Two-photon Rabi model: can a converged truncation be trusted?

A doublet (σz = ±1, σ₊ = σ₋† = |↑⟩⟨↓|) couples to an untruncated oscillator a. In units of a's quantum,
H = a†a + 10σz + 0.6(a² + a†²)(σ₊ + σ₋).
Among the states that H connects to |1,↓⟩ (one quantum), the lowest level seems to settle when a few are kept. Is that plateau the sector's ground energy?

Bounds are rounded outwards (lower ones down, upper ones up).

a²σ₊ annihilates |1,↓⟩, and a†²σ₊ and a†²σ₋ alternately generate |1,↓⟩, |3,↑⟩, |5,↓⟩, |7,↑⟩, |9,↓⟩, …. In this chain d(n) = ⟨n|H|n⟩ and β(n) = ⟨n−1|H|n⟩², counting sites from 0.
|4j+1,↓⟩: d(2j) = (4j+1) − 10 = 4j − 9, β(2j) = 0.36(4j+1)(4j).
|4j+3,↑⟩: d(2j+1) = (4j+3) + 10 = 4j + 13, β(2j+1) = 0.36(4j+3)(4j+2).
Thus d = −9, 13, −5, 17, −1, 21, 3, 25, … and β = 0, 2.16, 7.2, 15.12, 25.92, 39.6, 56.16, 75.6, ….

Cut after sites 1, 2, 3, 4, 6 and 8, the chain gives the upper bounds −9.0977475, −9.1061286, −9.1076388, −9.1078937, −9.1079673 and −9.1079726.

Further along, a flat wave of alternating sign has about this energy:
n | (d(n) + d(n+1))/2 | β(n+1) | β(n+2) | mean d minus both √β
2 | 6 | 15.12 | 25.92 | −2.98
4 | 10 | 39.6 | 56.16 | −3.79
10 | 22 | 182.16 | 216 | −6.19
20 | 42 | 650.16 | 712.8 | −10.2
40 | 82 | 2450.16 | 2570.4 | −18.2
100 | 202 | 14762.16 | 15055.2 | −42.2
200 | 402 | 58322.16 | 58903.2 | −82.2

Far out, d grows as 4j and √β as 2.4j. Put the amplitudes 1, −1, … on the 10 sites from n = 2j, which have nine links between them. The energy is (Σd − 2Σ√β)/10:
j | Σd | Σ√β ≥ | energy ≤
5 | 300 | 164.67 | −2.9
25 | 1100 | 596.69 | −9.3
50 | 2100 | 1136.69 | −17.3
100 | 4100 | 2216.69 | −33.3
500 | 20100 | 10856.69 | −161.3
Its leading term is (4 − 18·2.4/10)j ≈ −0.320j, which tends to −∞. So H has no lower bound in this sector, and −9.1079726 is not a ground-state energy.

Longer cuts give −9.1079734 after site 18, −10 after site 30 and −20 after site 60.